Ising model on the centred square lattice, with J₁, J₂, J₂′, J₃, J₃′ and J₅

The infinite centred square lattice consists of the integer points (x, y), of type A where x + y is even and B where it is odd, with metric R² = x² + y². Each site has a spin σ = ±1, and H = Σ J σᵢσⱼ, counting each pair once, with couplings labelled by symmetry class.

class | R² | example | pairs per site
1 | 1 | (0,0) to (1,0), A–B | 2
2 | 2 | (0,0) to (1,1), A–A | 1
2′ | 2 | (1,0) to (0,1), B–B | 1
3 | 4 | (0,0) to (2,0), A–A | 1
3′ | 4 | (−1,0) to (1,0), B–B | 1
5 | 8 | (0,0) to (2,2), A–A | 1

Bound the ground-state energy per site, E₀, for (J₁, J₂, J₂′, J₃, J₃′, J₅) = (3, 1, 1, 1, 1, 1), (−4, 2, 3, 1, 2, 1), (10, −10, 4, 6, 5, 3), (4, 1, 2, 3, −3, 1) and (10, 5, −7, 5, 6, 1).

With spatial averages C = ⟨σᵢσⱼ⟩, the energy per site is E = 2J₁C₁ + J₂C₂ + J₂′C₂′ + J₃C₃ + J₃′C₃′ + J₅C₅. An inequality that holds in every state of a small cluster can be averaged over all the cluster's symmetry images. That makes it a linear constraint on these moments in any configuration, periodic or not. Below, a, b, c, … are the values on a cluster's sites, in order, and brackets give the classes of their pairs. Each step adds a constraint that the last optimum violates, and minimizes E again. The steps were picked from a wider search, with the final certificate known.

For (3, 1, 1, 1, 1, 1), E = 6C₁ + C₂ + C₂′ + C₃ + C₃′ + C₅. Term by term, E ≥ −11 at the moments (C₁, C₂, C₂′, C₃, C₃′, C₅) = (−1, −1, −1, −1, −1, −1).
On the straight row a (−1,0), b (0,0), c (1,0) [ab, bc in class 1; ac in 3′], ⟨(a+b+c)²⟩ = 3 + 4C₁ + 2C₃′ ≥ 1, as the sum is odd, so L₁ = 1 + 2C₁ + C₃′ ≥ 0. It was −2 at the last optimum; now linear programming gives E ≥ −9 at (−1, −1, −1, −1, 1, −1).
On the straight row a (0,0), b (1,0), c (2,0) [ab, bc in 1; ac in 3], (a+b+c)² ≥ 1 gives L₂ = 1 + 2C₁ + C₃ ≥ 0. It was −2; now E ≥ −7 at (−1, −1, −1, 1, 1, −1).
On (0,0), (1,0), (0,1) [ab, ac in 1; bc in 2′], (a+b+c)² ≥ 1 gives L₃ = 1 + 2C₁ + C₂′ ≥ 0. It was −2; now E ≥ −5 at (−1, −1, 1, 1, 1, −1).
On (0,0), (1,1), (2,2) [ab, bc in 2; ac in 5], (a+b+c)² ≥ 1 gives L₄ = 1 + 2C₂ + C₅ ≥ 0. It was −2; now E ≥ −4 at (−1, 0, 1, 1, 1, −1).
The certificate is E + 4 = L₁ + L₂ + L₃ + (1/2)L₄ + (1/2)(1 + C₅), in which no term is negative. From above, a search of periodic cells suggests σ = −1 only where 2x + y ≡ 0, 1 mod 4 (8-site cell). Per cell 12 of 16, 4 of 8, 4 of 8, 4 of 8, 4 of 8 and 8 of 8 pairs are antiparallel, and the moments are (−1/2, 0, 0, 0, 0, −1), so E₀ = −4.
Relative to the ordering energy (a uniformly random configuration’s energy minus this one’s), 4, the gap went 175%, 125%, 75%, 25%, 0, and dropping one constraint reopens it to 50% (L₁), 50% (L₂), 50% (L₃) or 25% (L₄). The simpler choice of σ = +1 on type A and σ = −1 on type B has moments (−1, 1, 1, 1, 1, 1), so the certificate's nonzero terms are L₄ = 4 and 1 + C₅ = 2, and it lies (1/2)·4 + (1/2)·2 = 3 above the lower bound.

For (−4, 2, 3, 1, 2, 1), E = −8C₁ + 2C₂ + 3C₂′ + C₃ + 2C₃′ + C₅. With L₁ to L₄, E ≥ −15 at (1, −1, −1, −1, −1, 1).
On the sites of L₃, (b+c−a)² ≥ 1 gives L₅ = 1 − 2C₁ + C₂′ ≥ 0. It was −2; now E ≥ −9 at (1, −1, 1, −1, −1, 1).
On the sites of L₁, (a−b+c)² ≥ 1 gives L₆ = 1 − 2C₁ + C₃′ ≥ 0. It was −2; now E ≥ −7 at (0, −1, −1, −1, −1, 1).
On (−1,0), (1,0), (0,1) [ac, bc in 2′; ab in 3′], (a+b+c)² ≥ 1 gives L₇ = 1 + 2C₂′ + C₃′ ≥ 0. It was −2; now E ≥ −19/3 at (1/3, −1, −1/3, −1, −1/3, 1).
On (0,0), (1,0), (1,1) [ab, bc in 1; ac in 2], (a−b+c)² ≥ 1 gives L₈ = 1 − 2C₁ + C₂ ≥ 0. It was −2/3, but (1/3, −1/3, −1/3, −1, −1/3, −1/3) still reaches −19/3.
On (0,0), (2,0), (0,2) [ab, ac in 3; bc in 5], (a+b+c)² ≥ 1 gives L₉ = 1 + 2C₃ + C₅ ≥ 0. It was −4/3; now E ≥ −17/3 at (1/3, −1/3, −1/3, −1/3, −1/3, −1/3).
On the centred square a (0,−1), b (−1,0), c (0,0), d (1,0), e (0,1) [ac, bc, cd, ce in 1; ab, ad, be, de in 2′; ae, bd in 3′], ⟨(a+b−c+d+e)²⟩ = 5 − 8C₁ + 8C₂′ + 4C₃′ ≥ 1, so L₁₀ = 1 − 2C₁ + 2C₂′ + C₃′ ≥ 0. It was −2/3; now E ≥ −5 at (1/2, 0, 0, 0, 0, −1).
The certificate is E + 5 = (1/2)L₆ + 2L₈ + (1/2)L₉ + (3/2)L₁₀ + (1/2)(1 + C₅). Take σ = −1 only where y ≡ 0, 1 mod 4 (8-site cell). Per cell 4 of 16, 4 of 8, 4 of 8, 4 of 8, 4 of 8 and 8 of 8 pairs are antiparallel, which matches the optimum, so E₀ = −5.
Relative to the ordering energy, 5, the gap went 200%, 80%, 40%, 27%, 27%, 13%, 0, and dropping one constraint reopens it to 20% (L₆), 20% (L₈), 20% (L₉) or 13% (L₁₀). For general couplings the multipliers are −J₁ − J₂ − J₃′ on L₅, (J₃′ − J₁ − J₂ − J₂′)/2 on L₆, J₂ on L₈, J₃/2 on L₉, (J₁ + J₂ + J₂′ + J₃′)/2 on L₁₀ and (2J₅ − J₃)/2 on (1 + C₅). Varying J₃ alone, the proof holds for 0 ≤ J₃ ≤ 2.

For (10, −10, 4, 6, 5, 3), E = 20C₁ − 10C₂ + 4C₂′ + 6C₃ + 5C₃′ + 3C₅. With L₁ to L₁₀, E ≥ −23 at (−1/2, 1, 0, 0, 0, −1).
On the sites of L₄, (a−b+c)² ≥ 1 gives L₁₁ = 1 − 2C₂ + C₅ ≥ 0. It was −2; now E ≥ −56/3 at (−1/3, 1, −1/3, −1/3, −1/3, 1).
On (0,0), (2,0), (1,1) [ac, bc in 2; ab in 3], (a+b−c)² ≥ 1 gives L₁₂ = 1 − 2C₂ + C₃ ≥ 0. It was −4/3; now E ≥ −16 at (−1/3, 1/3, −1/3, −1/3, −1/3, −1/3).
On the sites of L₁₀, ⟨(a+b+c+d+e)²⟩ = 5 + 8C₁ + 8C₂′ + 4C₃′ ≥ 1, so L₁₃ = 1 + 2C₁ + 2C₂′ + C₃′ ≥ 0. It was −2/3; now E ≥ −15 at (−1/2, 1/2, 0, 0, 0, 0).
The certificate is E + 15 = (7/2)L₁ + 4L₂ + L₃ + 3L₁₁ + 2L₁₂ + (3/2)L₁₃. Take σ = −1 only where 7x − y ≡ 0, 1, 3, 5, 6, 8, 11, 14 mod 16 (16-site cell). Per cell 24 of 32, 4 of 16, 8 of 16, 8 of 16, 8 of 16 and 8 of 16 pairs are antiparallel, which matches the optimum, so E₀ = −15.
Relative to the ordering energy, 15, the gap went 53%, 24%, 6.7%, 0, and dropping one constraint reopens it to 47% (L₁), 16% (L₂), 6.7% (L₃), 20% (L₁₁), 20% (L₁₂) or 6.7% (L₁₃). For general couplings the multipliers are (2J₁ − J₂ − 2J₂′ − 2J₃ + 2J₃′ − 2J₅)/4 on L₁, (J₂ + 2J₃ + 2J₅)/2 on L₂, (2J₁ − J₂ − 2J₃ − 2J₃′ − 2J₅)/2 on L₃, J₅ on L₁₁, (−J₂ − 2J₅)/2 on L₁₂ and (J₂ + 2J₂′ + 2J₃ + 2J₃′ + 2J₅ − 2J₁)/4 on L₁₃. Varying J₃ alone, the proof holds for 3 ≤ J₃ ≤ 7. Below 3 the structure is beaten by σ = +1 on type A and σ = −1 on type B, with moments (−1, 1, 1, 1, 1, 1).

For (4, 1, 2, 3, −3, 1), E = 8C₁ + C₂ + 2C₂′ + 3C₃ − 3C₃′ + C₅. With L₁ to L₁₃, E ≥ −8 at (−1/2, 0, 0, 0, 1, −1).
On the parallelogram a (2,2), b (2,1), c (0,1), d (0,0) [ab, cd in 1; bc in 3′; da in 5], one of a ≠ b, b = c, c ≠ d, d ≠ a must fail. Their failure rates obey 2(1 + C₁)/2 + (1 − C₃′)/2 + (1 + C₅)/2 ≥ 1, or L₁₄ = 2 + 2C₁ − C₃′ + C₅ ≥ 0. It was −1, but (−1/3, −1/3, −1/3, −1/3, 1, −1/3) still reaches −8.
On the centred square a (1,−1), b (0,0), c (1,0), d (2,0), e (1,1) [ac, bc, cd, ce in 1; ab, ad, be, de in 2; ae, bd in 3], ⟨(a+b+c+d+e)²⟩ = 5 + 8C₁ + 8C₂ + 4C₃ ≥ 1, so L₁₅ = 1 + 2C₁ + 2C₂ + C₃ ≥ 0. It was −2/3; now E ≥ −23/3 at (−1/3, 0, −1/3, −1/3, 1, −1/3).
On a (0,−1), b (0,0), c (1,0), d (2,0), e (0,1), f (1,1) [ab, bc, be, cd, cf, ef in 1; bf, df in 2; ac, ce in 2′; bd in 3; ae in 3′; ad, af, de in a further class 4, with R² = 5], ⟨(b+c+d+2e+f−a)²⟩ = 9 + 12C₁ + 4C₂ + 2C₂′ + 2C₃ − 4C₃′ ≥ 1, so L₁₆ = 4 + 6C₁ + 2C₂ + C₂′ + C₃ − 2C₃′ ≥ 0. It was −2/3; now E ≥ −22/3 at (−1/3, 1/3, −1/3, −1/3, 1, −1/3).
On the centred square a (0,0), b (2,0), c (1,1), d (0,2), e (2,2) [ac, bc, cd, ce in 2; ab, ad, be, de in 3; ae, bd in 5], ⟨(a+b−c+d+e)²⟩ = 5 − 8C₂ + 8C₃ + 4C₅ ≥ 1, so L₁₇ = 1 − 2C₂ + 2C₃ + C₅ ≥ 0. It was −2/3; now E ≥ −7 at (−1/5, 0, −3/5, −1/5, 1, −3/5).
The certificate is E + 7 = L₃ + (1/2)L₉ + L₁₆ + (1/2)L₁₇ + (1 − C₃′). Take σ = −1 only at (0,0), (1,0), (1,1), (1,2), with periods (2,2), (2,−2) (8-site 2×2 cell). Per cell 8 of 16, 4 of 8, 8 of 8, 8 of 8, 0 of 8 and 0 of 8 pairs are antiparallel, and the moments are (0, 0, −1, −1, 1, 1), so E₀ = −7.
Relative to the ordering energy, 7, the gap went 14%, 14%, 9.5%, 4.8%, 0, and dropping one constraint reopens it to 2.4% (L₃), 3.6% (L₉), 9.5% (L₁₆) or 4.8% (L₁₇). The simpler choice of σ = +1 on type A and σ = −1 on type B has moments (−1, 1, 1, 1, 1, 1), so the certificate's nonzero terms are L₉ = 4 and L₁₇ = 2, and it lies (1/2)·4 + (1/2)·2 = 3 above the lower bound.

For (10, 5, −7, 5, 6, 1), E = 20C₁ + 5C₂ − 7C₂′ + 5C₃ + 6C₃′ + C₅. With L₁ to L₁₇, E ≥ −18 at (−1/2, 0, 1, 0, 0, −1).
On the sites of L₇, (a+b−c)² ≥ 1 gives L₁₈ = 1 − 2C₂′ + C₃′ ≥ 0. It was −1; now E ≥ −103/7 at (−5/7, 0, 5/7, 3/7, 3/7, −1/7).
On the sites of L₈, (a+b+c)² ≥ 1 gives L₁₉ = 1 + 2C₁ + C₂ ≥ 0. It was −3/7; now E ≥ −29/2 at (−1/2, 0, 1/2, 0, 0, −1).
On a (0,2), b (0,1), c (1,0), d (2,0) [ab, cd in 1; bc in 2′; da in 5], one of a ≠ b, b = c, c ≠ d, d ≠ a must fail. Their failure rates obey 2(1 + C₁)/2 + (1 − C₂′)/2 + (1 + C₅)/2 ≥ 1, or L₂₀ = 2 + 2C₁ − C₂′ + C₅ ≥ 0. It was −1/2; now E ≥ −14 at (−1/2, 0, 1/2, 0, 0, −1/2).
On a (0,0), b (1,0), c (2,0), d (0,1), e (1,1), f (2,1), g (0,2), k (2,2), add these lines, whose means follow the arrows:
  2(ab + bc) + ad + cf + de + dg + ef + fk → 10C₁
  ae + ce + eg + ek → 4C₂
  −2(bd + bf) → −4C₂′
  ac + ag + ck + gk → 4C₃
  df → C₃′
  ak + cg → 2C₅
  dk + fg − (af + cd) → 0, in class 4
Over 2⁸ states the least sum is −7, so L₂₁ = 7 + 10C₁ + 4C₂ − 4C₂′ + 4C₃ + C₃′ + 2C₅ ≥ 0. It was −1; now E ≥ −27/2 at (−1/2, 0, 1/2, 0, 0, 0).
The certificate is E + 27/2 = 3L₁ + (9/4)L₂ + (3/4)L₁₅ + (5/2)L₁₈ + (3/2)L₁₉ + (1/2)L₂₁. Take σ = −1 only at (0,0), (1,0), (3,0), (2,1), (0,2), (1,3), (0,5), (1,5), with periods (2,2), (4,−4) (16-site cell). Per cell 24 of 32, 8 of 16, 4 of 16, 8 of 16, 8 of 16 and 8 of 16 pairs are antiparallel, which matches the optimum, so E₀ = −27/2.
Relative to the ordering energy, 27/2, the gap went 33%, 9.0%, 7.4%, 3.7%, 0, and dropping one constraint reopens it to 11% (L₁), 11% (L₂), 11% (L₁₅), 26% (L₁₈), 4.8% (L₁₉) or 3.7% (L₂₁). As C₅ = (1/2)L₁ − (3/2)L₂ − (1/2)L₁₅ − L₁₈ − L₁₉ + (1/2)L₂₁, any configuration within ε of E₀ has −(2/3)ε ≤ C₅ ≤ ε.

The searches whose results were kept took 0.7 s.